A one-dimensional cluster A₂B₂C with contact forces

The real line holds two bosons A of mass 4, two bosons B of mass 1 and one particle C of mass 1. H = Σpᵢ²/2mᵢ + Σgᵢⱼδ(xᵢ − xⱼ) over ten pairs (ħ = 1), where g(AA) = −1, g(AB) = −3, g(AC) = −2, g(BB) = 1 and g(BC) = −2. Is A₂B₂C stable, and where is the bottom E of its spectrum?

Decimal bounds, including those on the margin of stability, are rounded outwards (lower ones down, upper ones up). Percentages come from the printed bounds.

A pair of reduced mass μ has the cusp exp(−κ|x|), with κ = −μg: κ(AA) = 1 × 2 = 2, κ(AB) = 3 × 4/5 = 12/5, κ(AC) = 2 × 4/5 = 8/5, κ(BB) = −1 × 1/2 = −1/2 and κ(BC) = 2 × 1/2 = 1. So A₂ is bound at −½ × 2 × 1 = −1, AB is bound at −½ × 12/5 × 3 = −18/5, AC is bound at −½ × 8/5 × 2 = −8/5 and BC is bound at −½ × 1 × 2 = −1.

Hall–Post: the internal kinetic energy is the sum of the pairs' relative ones with weights (mᵢ + mⱼ)/11, and each weight divides that pair's energy. Dropping the BB repulsion leaves E ≥ −1/(8/11) − 4 × (18/5)/(5/11) − 2 × (8/5)/(5/11) − 2 × 1/(2/11) = −10219/200 = −51.0950.

Barta: E is at least the least Hψ/ψ of any positive ψ. The product ψ of the ten cusps cancels every δ, and decays in each gap at the rate a = Σκ of the pairs spanning it. With vᵢ = −∂ᵢ ln ψ/mᵢ, the 16 orderings up to reflection have
ordering | a | v | Hψ/ψ = −Σ½mv² | probability
AABBC | 42/5, 64/5, 17/2, 26/5 | −21/10, −11/10, 43/10, 33/10, 26/5 | −789/20 | 0.0497
AABCB | 42/5, 64/5, 17/2, 53/10 | −21/10, −11/10, 43/10, 16/5, 53/10 | −793/20 | 0.0487
AACBB | 42/5, 64/5, 58/5, 53/10 | −21/10, −11/10, 6/5, 63/10, 53/10 | −917/20 | 0.0357
ABABC | 42/5, 89/10, 17/2, 26/5 | −21/10, −1/2, 1/10, 33/10, 26/5 | −2793/100 | 0.0714
ABACB | 42/5, 89/10, 17/2, 53/10 | −21/10, −1/2, 1/10, 16/5, 53/10 | −2813/100 | 0.0701
ABBAC | 42/5, 89/10, 52/5, 26/5 | −21/10, −1/2, −3/2, 13/10, 26/5 | −2697/100 | 0.0584
ABBCA | 42/5, 89/10, 52/5, 42/5 | −21/10, −1/2, −3/2, 2, 21/10 | −2089/100 | 0.0361
ABCAB | 42/5, 89/10, 89/10, 53/10 | −21/10, −1/2, 0, 9/10, 53/10 | −2461/100 | 0.0669
ABCBA | 42/5, 89/10, 89/10, 42/5 | −21/10, −1/2, 0, 1/2, 21/10 | −1789/100 | 0.0211
ACABB | 42/5, 52/5, 58/5, 53/10 | −21/10, −2, −3/10, 63/10, 53/10 | −4489/100 | 0.0439
ACBAB | 42/5, 52/5, 89/10, 53/10 | −21/10, −2, 3/2, 9/10, 53/10 | −2761/100 | 0.0573
BAABC | 53/10, 89/10, 17/2, 26/5 | −53/10, −9/10, 1/10, 33/10, 26/5 | −693/20 | 0.1132
BAACB | 53/10, 89/10, 17/2, 53/10 | −53/10, −9/10, 1/10, 16/5, 53/10 | −697/20 | 0.1110
BABAC | 53/10, 89/10, 52/5, 26/5 | −53/10, −9/10, −3/2, 13/10, 26/5 | −3369/100 | 0.0925
BACAB | 53/10, 89/10, 89/10, 53/10 | −53/10, −9/10, 0, 9/10, 53/10 | −3133/100 | 0.0530
BBAAC | 53/10, 58/5, 52/5, 26/5 | −53/10, −63/10, 3/10, 13/10, 26/5 | −5097/100 | 0.0710
The least value, in BBAAC, proves E ≥ −5097/100 = −50.9700. The probabilities go as 1/Πa, halved for ABCBA and BACAB with no separate mirror image, and averaging with their unrounded values gives E ≤ −33.5863.

The v need not be a gradient. Squaring ∂ᵢ + mᵢvᵢ proves E ≥ −max Σ½mv² whenever the separation speeds of two neighbours, before and after their exchange, add up to at least −2g: 2 for AA, 6 for AB, 4 for AC, −2 for BB and 4 for BC. The optimum rounds to this, with v reversed and negated in mirror images.
ordering | v | Σ½mv²
AABBC | −1.98, −0.98, 3.84, 2.84, 5.18 | 34.5834
AABCB | −1.99, −0.99, 3.44, 3.43, 5.09 | 34.6337
AACBB | −1.91, −0.91, 1.42, 5.43, 4.43 | 34.5155
ABABC | −2.56, −0.66, 0.52, 3.44, 5.42 | 34.4708
ABACB | −2.55, −0.98, 0.59, 3.39, 5.41 | 34.5615
ABBAC | −2.69, −0.26, −1.26, 1.82, 5.04 | 34.6254
ABBCA | −2.85, −0.34, −1.34, 1.99, 2.77 | 34.52645
ABCAB | −2.76, −0.9, 0.36, 1.56, 5.31 | 34.67025
ABCBA | −2.92, −0.67, 0, 0.67, 2.92 | 34.5545
ACABB | −2.22, −1.5, 0.17, 5.33, 4.33 | 34.6185
ACBAB | −2.63, −1.95, 0.79, 1.63, 5.12 | 34.4681
BAABC | −5.07, −0.97, 0.03, 3.64, 5.14 | 34.57065
BAACB | −5.31, −0.88, 0.12, 2.91, 5.41 | 34.54375
BABAC | −5, −1.43, −0.75, 1.64, 4.96 | 34.55105
BACAB | −5.35, −1.21, 0, 1.21, 5.35 | 34.4789
BBAAC | −4.2, −5.2, 0.12, 1.12, 4.4 | 34.5576
In BAABC, for instance, BA has 4.1 + 1.9 = 6 with ABABC, AA has 2 × 1 = 2, AB has 3.61 + 2.39 = 6 with BABAC and BC has 1.5 + 2.5 = 4 with BAACB. Hence E ≥ −34.67025.

For an upper bound, let the rate in a gap depend freely on the two groups that it separates: a = 9.3 for A–AB₂C, 5.1 for B–A₂BC, 5 for C–A₂B₂, 12.3 for A₂–B₂C, 9.9 for AB–ABC, 10.9 for AC–AB₂, 10.6 for B₂–A₂C and 8.5 for BC–A₂B.
ordering | probability, rounded to sum to 1 | v | Σ½mv² | contacts Σga
AABBC | 0.0533 | −2.325, −0.75, 3.8, 3.5, 5 | 37.78 | −9.3 − 36.9 + 8.5 − 10 = −47.7
AABCB | 0.0523 | −2.325, −0.75, 3.8, 3.4, 5.1 | 37.94 | −9.3 − 36.9 − 17 − 10.2 = −73.4
AACBB | 0.0419 | −2.325, −0.75, 1.7, 5.5, 5.1 | 41.51 | −9.3 − 24.6 − 21.2 + 5.1 = −50
ABABC | 0.0663 | −2.325, −0.6, 0.35, 3.5, 5 | 29.86 | −27.9 − 29.7 − 25.5 − 10 = −93.1
ABACB | 0.0650 | −2.325, −0.6, 0.35, 3.4, 5.1 | 30.02 | −27.9 − 29.7 − 17 − 10.2 = −84.8
ABBAC | 0.0517 | −2.325, −0.6, −1, 1.475, 5 | 28.34 | −27.9 + 9.9 − 32.7 − 10 = −60.7
ABBCA | 0.0278 | −2.325, −0.6, −1, 1.6, 2.325 | 23.58 | −27.9 + 9.9 − 21.8 − 18.6 = −58.4
ABCAB | 0.0558 | −2.325, −0.6, 0, 1.2, 5.1 | 26.88 | −27.9 − 19.8 − 19.8 − 15.3 = −82.8
ABCBA | 0.0153 | −2.325, −0.6, 0, 0.6, 2.325 | 21.98 | −27.9 − 19.8 − 19.8 − 27.9 = −95.4
ACABB | 0.0473 | −2.325, −1.6, 0.075, 5.5, 5.1 | 40.23 | −18.6 − 21.8 − 31.8 + 5.1 = −67.1
ACBAB | 0.0507 | −2.325, −1.6, 1, 1.2, 5.1 | 28.48 | −18.6 − 21.8 − 29.7 − 15.3 = −85.4
BAABC | 0.1209 | −5.1, −1.2, 0.35, 3.5, 5 | 34.76 | −15.3 − 9.9 − 25.5 − 10 = −60.7
BAACB | 0.1185 | −5.1, −1.2, 0.35, 3.4, 5.1 | 34.92 | −15.3 − 9.9 − 17 − 10.2 = −52.4
BABAC | 0.0943 | −5.1, −1.2, −1, 1.475, 5 | 33.24 | −15.3 − 29.7 − 32.7 − 10 = −87.7
BACAB | 0.0509 | −5.1, −1.2, 0, 1.2, 5.1 | 31.77 | −15.3 − 19.8 − 19.8 − 15.3 = −70.2
BBAAC | 0.0880 | −5.1, −5.5, −0.075, 1.475, 5 | 44.99 | 5.1 − 31.8 − 10.9 − 10 = −47.6
The unrounded entries give E ≤ −34.0580, and sums of 3, 8 and 24 such functions, with identical particles told apart and then symmetrized, give −34.1519, −34.2114 and −34.2507 (3.4 s).

Against E ≤ −34.2507, relative gaps are 49% for Hall–Post, 49% for Barta and 0.90% for the unrounded v, whose bound is −34.5587 (40 ms). Dropping the BB repulsion lowers that to −36.800. Uncertified, the optimum's multipliers (and the trial state) give probability 0.124 (0.121) to BAABC, 0.118 (0.115) to BAACB and 0.095 (0.096) to BABAC, the trial state's three likeliest orderings, while ⟨δ⟩ is 4.40 (4.59) for AA, 3.63 (3.58) for AB, 3.25 (3.24) for AC, 2.08 (2.12) for BB and 2.57 (2.53) for BC.

The same bound on the fragments gives thresholds of at least −20.7060 for B + A₂BC, at least −20.5043 for C + A₂B₂, at least −13.4409 for A + AB₂C, at least −12.3169 for BC + A₂B, at least −11.5800 for AB + ABC, at least −7.8500 for AC + AB₂, at least −5.8214 for B₂ + A₂C and at least −2.8019 for A₂ + B₂C. So A₂B₂C is stable, by at least 13.5447, or about 40% of |E|.